From DQ towards DQG, one inequality at a time: dioxygen difluoride (FOOF) with O1–F1 at 2.9 Å, (4e, 4o)

The model geometry is C2, with these bond lengths in Å: O1–F1, O2–F2 1.47; O1–O2 1.24. Angle: F1–O1–O2 109°. Dihedral: F1–O1–O2–F2 −87°. From there O1–F1 is set to 2.9 Å, the pieces moving rigidly. H is the Coulomb Hamiltonian of 4 electrons in the 4 natural orbitals of a singlet CASSCF/STO-3G solution, with 15 inner orbitals kept full. This finite model is defined by its integrals in double precision, and its lower bounds say nothing about the continuum.

Orbitals (main atomic weights):
1: σ(O1–O2); O2 2p 51%, O1 2p 48%
2: σ(O1–F1); F1 2p 50%, O1 2p 43%
3: σ*(O1–F1); F1 2p 50%, O1 2p 43%
4: σ*(O1–O2); O1 2p 44%, O2 2p 38%

The determinant Φ with occupations |2200⟩ lies at −343.2302 hartree. E is H's lowest singlet eigenvalue, in millihartree (mEh) from there, and −E will be called the correlation energy. Starting from the DQ lower bound, how much does each short violated inequality of type G buy?

Energy bounds are rounded outwards (lower ones down, upper ones up). The gaps and percentages that follow come from the printed numbers.

⟨H⟩ is linear in the one- and two-electron density matrices (the moments), so its minimum under conditions that every state obeys is a lower bound, here certified in interval arithmetic. The minimizing moments are called the optimum. With annihilators a, occupations n = a†a and their total N, ⟨B†B⟩ ≥ 0 for any linear combination B of monomials aa (D), a†a† (Q) or a†a (G). The moments are spin-invariant, and obey the sum rules ⟨X(N − 4)⟩ = ⟨XS_z⟩ = 0 for X = 1 or a†a.

Full CI (20 singlet functions) gives a state Ψ with the leading weights |2200⟩ 0.5021, |2020⟩ 0.4835, |0202⟩ 0.0067, |0022⟩ 0.0065, |1111⟩ 0.0009 and occupations 1.972, 1.019, 0.981, 0.028. With such a weight, Φ may lie well above the Hartree–Fock determinant, which would make relative gaps look smaller. Ψ proves E ≤ −371.629 and is numerically exact, so a lower bound's gap to that is its own slack. DQ gives E ≥ −447.3, a gap of 20% of the correlation energy, and DQG gives E ≥ −372.063 (0.12%, in 0.02 s). Each step below finds a few monomials that expose a violation in the last optimum, imposes the condition on all their combinations (a small block of its matrix), and minimizes again. Progress is given as a share of the way from DQ to DQG. Moments are uncertified, and those of the DQ optimum include the occupations 1.899, 1.019, 0.981, 0.101.

Step 1. The optimum violates G on orbitals 1 [σ(O1–O2)], 2 [σ(O1–F1)], 3 [σ*(O1–F1)] and 4 [σ*(O1–O2)]. Take B₁ = a†₃↑a₂↑, B₂ = a†₂↓a₃↓ and B₃ = a†₁↑a₄↑.
rounded mean of | Ψ | DQ
B₁†B₁ = n₂↑(1−n₃↑) = n₂↑ − n₂↑n₃↑ | 0.509 | 0.509
B₂†B₂ = (1−n₂↓)n₃↓ = n₃↓ − n₂↓n₃↓ | 0.490 | 0.491
B₃†B₃ = (1−n₁↑)n₄↑ = n₄↑ − n₁↑n₄↑ | 0.013 | 0.051
B₁†B₂ = a†₂↑a₃↑a†₂↓a₃↓ = a†₂↑a†₂↓a₃↓a₃↑ | −0.499 | −0.506
B₁†B₃ = a†₂↑a₃↑a†₁↑a₄↑ = −a†₁↑a†₂↑a₄↑a₃↑ | −0.007 | 0.112
B₂†B₃ = a†₃↓a₂↓a†₁↑a₄↑ = −a†₁↑a†₃↓a₄↑a₂↓ | 0.007 | 0.100
For B = B₁ + B₂ − B₃, the last column gives ⟨B†B⟩ = 0.509 + 0.491 + 0.051 − 2×0.506 − 2×0.112 − 2×0.100 = −0.385, against 0.014 in Ψ. Then E ≥ −403.6, up by 43.7, and 58% of the way.

Step 2. The optimum violates G on orbitals 1 [σ(O1–O2)], 2 [σ(O1–F1)], 3 [σ*(O1–F1)] and 4 [σ*(O1–O2)]. Take B₁ = a†₂↑a₃↑, B₂ = a†₃↓a₂↓ and B₃ = a†₁↑a₄↑.
rounded mean of | Ψ | after step 1
B₁†B₁ = (1−n₂↑)n₃↑ = n₃↑ − n₂↑n₃↑ | 0.490 | 0.508
B₂†B₂ = n₂↓(1−n₃↓) = n₂↓ − n₂↓n₃↓ | 0.509 | 0.492
B₃†B₃ = (1−n₁↑)n₄↑ = n₄↑ − n₁↑n₄↑ | 0.013 | 0.036
B₁†B₂ = a†₃↑a₂↑a†₃↓a₂↓ = a†₃↑a†₃↓a₂↓a₂↑ | −0.499 | −0.490
B₁†B₃ = a†₃↑a₂↑a†₁↑a₄↑ = −a†₁↑a†₃↑a₄↑a₂↑ | −0.007 | 0.131
B₂†B₃ = a†₂↓a₃↓a†₁↑a₄↑ = −a†₁↑a†₂↓a₄↑a₃↓ | 0.007 | 0.057
For B = B₁ + B₂ − B₃, the last column gives ⟨B†B⟩ = 0.508 + 0.492 + 0.036 − 2×0.490 − 2×0.131 − 2×0.057 = −0.320, against 0.014 in Ψ. Then E ≥ −381.5, up by 22.1, and 87% of the way.

Step 3. The optimum violates G on orbital 4 [σ*(O1–O2)]. For B = a†₄↑a₄↓, B†B = (1−n₄↑)n₄↓ = n₄↓ − n₄↑n₄↓ has the rounded mean 0.000 in Ψ, but −0.004 in that optimum. Then E ≥ −380.7, up by 0.8, and 89% of the way.

Step 4. The optimum violates G on orbitals 1 [σ(O1–O2)], 2 [σ(O1–F1)] and 3 [σ*(O1–F1)]. Take B₁ = a†₁↑a₃↑, B₂ = a†₁↓a₃↓ and B₃ = a†₁↑a₂↑.
rounded mean of | Ψ | after step 3
B₁†B₁ = (1−n₁↑)n₃↑ = n₃↑ − n₁↑n₃↑ | 0.0069 | 0.0119
B₂†B₂ = (1−n₁↓)n₃↓ = n₃↓ − n₁↓n₃↓ | 0.0069 | 0.0119
B₃†B₃ = (1−n₁↑)n₂↑ = n₂↑ − n₁↑n₂↑ | 0.0072 | 0.0118
B₁†B₂ = a†₃↑a₁↑a†₁↓a₃↓ = −a†₁↓a†₃↑a₃↓a₁↑ | 0.0003 | −0.0003
B₁†B₃ = (1 − n₁↑)a†₃↑a₂↑ | 0.0000 | −0.0118
B₂†B₃ = a†₃↓a₁↓a†₁↑a₂↑ = −a†₁↑a†₃↓a₂↑a₁↓ | 0.0000 | −0.0100
For B = B₁ + B₂ + B₃, the last column gives ⟨B†B⟩ = 0.0119 + 0.0119 + 0.0118 − 2×0.0003 − 2×0.0118 − 2×0.0100 = −0.0086, against 0.0216 in Ψ. Then E ≥ −380.5, up by 0.2, and 89% of the way.

Step 5. The optimum violates G on orbitals 1 [σ(O1–O2)], 2 [σ(O1–F1)] and 4 [σ*(O1–O2)]. Take B₁ = a†₁↑a₄↓ and B₂ = a†₂↑a₂↓.
rounded mean of | Ψ | after step 4
B₁†B₁ = (1−n₁↑)n₄↓ = n₄↓ − n₁↑n₄↓ | 0.014 | 0.023
B₂†B₂ = (1−n₂↑)n₂↓ = n₂↓ − n₂↑n₂↓ | 0.000 | 0.002
B₁†B₂ = a†₄↓a₁↑a†₂↑a₂↓ = −a†₂↑a†₄↓a₂↓a₁↑ | 0.000 | −0.019
In the last column the cross term's size exceeds the Cauchy–Schwarz limit √(0.023×0.002) = 0.007. For B = B₁ + B₂, ⟨B†B⟩ = 0.023 + 0.002 − 2×0.019 = −0.013, against 0.014 in Ψ. Then E ≥ −380.4, up by 0.1, and 89% of the way.

Step 6. The optimum violates G on orbitals 1 [σ(O1–O2)], 2 [σ(O1–F1)] and 4 [σ*(O1–O2)]. Take B₁ = a†₄↑a₁↓, B₂ = a†₁↑a₄↓ and B₃ = a†₂↑a₂↓.
rounded mean of | Ψ | after step 5
B₁†B₁ = n₁↓(1−n₄↑) = n₁↓ − n₁↓n₄↑ | 0.9861 | 0.9767
B₂†B₂ = (1−n₁↑)n₄↓ = n₄↓ − n₁↑n₄↓ | 0.0136 | 0.0233
B₃†B₃ = (1−n₂↑)n₂↓ = n₂↓ − n₂↑n₂↓ | 0.0005 | 0.0024
B₁†B₂ = a†₁↓a₄↑a†₁↑a₄↓ = −a†₁↑a†₁↓a₄↓a₄↑ | 0.1144 | 0.1508
B₁†B₃ = a†₁↓a₄↑a†₂↑a₂↓ = −a†₁↓a†₂↑a₄↑a₂↓ | 0.0000 | −0.0074
B₂†B₃ = a†₄↓a₁↑a†₂↑a₂↓ = −a†₂↑a†₄↓a₂↓a₁↑ | 0.0000 | −0.0074
For B = B₁ − 5B₂ − 4B₃, the last column gives ⟨B†B⟩ = 0.9767 + 25×0.0233 + 16×0.0024 − 10×0.1508 + 8×0.0074 − 40×0.0074 = −0.1472, against 0.1901 in Ψ. Then E ≥ −380.4, with no visible gain.

Step 7. The optimum violates G on orbitals 1 [σ(O1–O2)], 2 [σ(O1–F1)] and 3 [σ*(O1–F1)]. Take B₁ = a†₁↑a₃↑, B₂ = a†₁↑a₂↑ and B₃ = a†₁↓a₂↓.
rounded mean of | Ψ | after step 6
B₁†B₁ = (1−n₁↑)n₃↑ = n₃↑ − n₁↑n₃↑ | 0.0069 | 0.0135
B₂†B₂ = (1−n₁↑)n₂↑ = n₂↑ − n₁↑n₂↑ | 0.0072 | 0.0099
B₃†B₃ = (1−n₁↓)n₂↓ = n₂↓ − n₁↓n₂↓ | 0.0072 | 0.0099
B₁†B₂ = (1 − n₁↑)a†₃↑a₂↑ | 0.0000 | −0.0088
B₁†B₃ = a†₃↑a₁↑a†₁↓a₂↓ = −a†₁↓a†₃↑a₂↓a₁↑ | 0.0000 | −0.0082
B₂†B₃ = a†₂↑a₁↑a†₁↓a₂↓ = −a†₁↓a†₂↑a₂↓a₁↑ | 0.0003 | −0.0013
For B = B₁ + B₂ + B₃, the last column gives ⟨B†B⟩ = 0.0135 + 0.0099 + 0.0099 − 2×0.0088 − 2×0.0082 − 2×0.0013 = −0.0033, against 0.0219 in Ψ. Then E ≥ −380.4, with no visible gain.

Step 8. The optimum violates G on orbitals 1 [σ(O1–O2)], 2 [σ(O1–F1)], 3 [σ*(O1–F1)] and 4 [σ*(O1–O2)]. Take B₁ = a†₄↓a₁↓, B₂ = a†₃↓a₂↓ and B₃ = a†₁↑a₄↑.
rounded mean of | Ψ | after step 7
B₁†B₁ = n₁↓(1−n₄↓) = n₁↓ − n₁↓n₄↓ | 0.9859 | 0.9768
B₂†B₂ = n₂↓(1−n₃↓) = n₂↓ − n₂↓n₃↓ | 0.5091 | 0.5124
B₃†B₃ = (1−n₁↑)n₄↑ = n₄↑ − n₁↑n₄↑ | 0.0134 | 0.0232
B₁†B₂ = a†₁↓a₄↓a†₃↓a₂↓ = −a†₁↓a†₃↓a₄↓a₂↓ | −0.0072 | −0.0025
B₁†B₃ = a†₁↓a₄↓a†₁↑a₄↑ = a†₁↑a†₁↓a₄↓a₄↑ | −0.1144 | −0.1505
B₂†B₃ = a†₂↓a₃↓a†₁↑a₄↑ = −a†₁↑a†₂↓a₄↑a₃↓ | 0.0073 | 0.0273
For B = 2B₁ − B₂ + 13B₃, the last column gives ⟨B†B⟩ = 4×0.9768 + 0.5124 + 169×0.0232 + 4×0.0025 − 52×0.1505 − 26×0.0273 = −0.1854, against 0.6075 in Ψ. Then E ≥ −380.1, up by 0.3, and 89% of the way.

Step 9. The optimum violates G on orbitals 1 [σ(O1–O2)], 2 [σ(O1–F1)], 3 [σ*(O1–F1)] and 4 [σ*(O1–O2)]. Take B₁ = a†₄↓a₁↓, B₂ = a†₂↓a₃↓ and B₃ = a†₁↑a₄↑.
rounded mean of | Ψ | after step 8
B₁†B₁ = n₁↓(1−n₄↓) = n₁↓ − n₁↓n₄↓ | 0.9859 | 0.9769
B₂†B₂ = (1−n₂↓)n₃↓ = n₃↓ − n₂↓n₃↓ | 0.4903 | 0.4963
B₃†B₃ = (1−n₁↑)n₄↑ = n₄↑ − n₁↑n₄↑ | 0.0134 | 0.0230
B₁†B₂ = a†₁↓a₄↓a†₂↓a₃↓ = −a†₁↓a†₂↓a₄↓a₃↓ | −0.0068 | −0.0058
B₁†B₃ = a†₁↓a₄↓a†₁↑a₄↑ = a†₁↑a†₁↓a₄↓a₄↑ | −0.1144 | −0.1486
B₂†B₃ = a†₃↓a₂↓a†₁↑a₄↑ = −a†₁↑a†₃↓a₄↑a₂↓ | 0.0067 | 0.0306
For B = 2B₁ − B₂ + 12B₃, the last column gives ⟨B†B⟩ = 4×0.9769 + 0.4963 + 144×0.0230 + 4×0.0058 − 48×0.1486 − 24×0.0306 = −0.1281, against 0.7387 in Ψ. Then E ≥ −379.9, up by 0.2, and 90% of the way.

At step 9, withdrawing the block of step 1, 2, 3, 4, 5, 6, 7, 8 or 9 would cost 19.2, 18.7, under 0.1, under 0.1, under 0.1, under 0.1, 0.1, 0.4 or 0.2 mEh. After step 9 the search finds nothing more to add. After step 9, the whole matrix still has an eigenvalue of −0.038 in G.